Anticommutation bounds for Ising bonds with mixed axes on a polyhedron of 7 triangles and 3 pentagons

With Pauli matrices X, Y, Z on 10 sites, H is the sum of
XᵢXⱼ on i–j = 1–2, 1–6, 3–5, 7–10, 9–10
ZᵢZⱼ on i–j = 2–3, 2–9, 2–10, 3–4, 4–5, 4–8, 5–6, 6–7, 6–10
YᵢYⱼ on i–j = 1–10, 7–8, 8–9, 8–10
Bound its lowest eigenvalue E₀.

Bounds, including those on the stars' eigenvalues, are rounded outwards (lower ones down, upper ones up). Percentages come from the printed bounds.

The 18 terms alone give E₀ ≥ −18×1 = −18. If strings P anticommute in pairs, (Σ cP)² = Σ c². Split H into such groups, and add up their minima:
  X₁X₂ + Z₂Z₃ ≥ −√2
  X₁X₆ + Z₆Z₁₀ + Y₁Y₁₀ ≥ −√3
  X₃X₅ + Z₃Z₄ ≥ −√2
  X₇X₁₀ + Z₆Z₇ + Y₇Y₈ ≥ −√3
  X₉X₁₀ + Z₂Z₁₀ + Y₈Y₁₀ ≥ −√3
  Z₂Z₉ ≥ −1
  Z₄Z₅ ≥ −1
  Z₄Z₈ + Y₈Y₉ ≥ −√2
  Z₅Z₆ ≥ −1
So E₀ ≥ −3×√2 − 3×√3 − 3×1 ≥ −12.439.

Halving some terms between two groups does better:
  0.5X₁X₂ + Z₂Z₃ ≥ −√1.25
  0.5X₁X₂ + 0.5Z₂Z₁₀ + 0.5Y₁Y₁₀ ≥ −√0.75
  0.5X₁X₆ + Z₅Z₆ ≥ −√1.25
  0.5X₁X₆ + Z₆Z₁₀ + 0.5Y₁Y₁₀ ≥ −√1.5
  0.5X₃X₅ + Z₃Z₄ ≥ −√1.25
  0.5X₃X₅ + Z₄Z₅ ≥ −√1.25
  0.5X₇X₁₀ + 0.5Z₂Z₁₀ + 0.5Y₈Y₁₀ ≥ −√0.75
  0.5X₇X₁₀ + Z₆Z₇ + Y₇Y₈ ≥ −1.5
  X₉X₁₀ + Z₂Z₉ + Y₈Y₉ ≥ −√3
  Z₄Z₈ + 0.5Y₈Y₁₀ ≥ −√1.25
So E₀ ≥ −5×√1.25 − 2×√0.75 − √1.5 − 1.5 − √3 ≥ −11.780.

Or split H into stars, each with half of each of one site's bonds. Their lowest eigenvalues are at least −1.119 for {1,3,5}, −1.582 for {2,6,8}, −1.5 for {4}, −0.867 for {7,9} and −1.733 for {10}, so E₀ ≥ −13.07.

From above, take a stabilizer state with Z₂Z₃ = Z₂Z₉ = Z₂Z₁₀ = Z₃Z₄ = Z₄Z₅ = Z₄Z₈ = Z₅Z₆ = Z₆Z₇ = −1. Then Z₆Z₁₀ = Z₂Z₃·Z₂Z₁₀·Z₃Z₄·Z₄Z₅·Z₅Z₆ = −1. The other 9 terms average 0, as each anticommutes with one of these (X₁X₂ with Z₂Z₃, X₁X₆ with Z₅Z₆, X₃X₅ with Z₂Z₃, X₇X₁₀ with Z₂Z₁₀, X₉X₁₀ with Z₂Z₉, Y₁Y₁₀ with Z₂Z₁₀, Y₇Y₈ with Z₄Z₈, Y₈Y₉ with Z₂Z₉, …). So E₀ ≤ −9×1 = −9.

Diagonalization certifies −10.79632 ≤ E₀ ≤ −10.79631. Relative to that upper bound, the groups are 9.1% off, the stars 21% and the stabilizer state 17%. A moment bound minimizes ⟨H⟩ requiring only ⟨O†O⟩ ≥ 0, for O in the span of 1 and:
  the 30 single Paulis (37 moments after symmetry): no gain over −18
  the 18 terms, knowing only which anticommute (Lovász): E₀ ≥ −11.681, 8.2% off
  the terms, with their true products (77 moments): E₀ ≥ −11.681, 8.2% off
  + all strings on a site or bond (322 moments, 0.2 s): E₀ ≥ −11.096, 2.8% off
  + products of touching terms (535 moments, 0.3 s): E₀ ≥ −10.830, 0.31% off
  + products of any two terms (1199 moments, 3 s): E₀ ≥ −10.79677, 0.0043% off

Uncertified means of each type of term:
term | Lovász | last relaxation | a ground state
XX | −0.478 | −0.322 | −0.321
ZZ | −0.784 | −0.798 | −0.799
YY | −0.559 | −0.502 | −0.501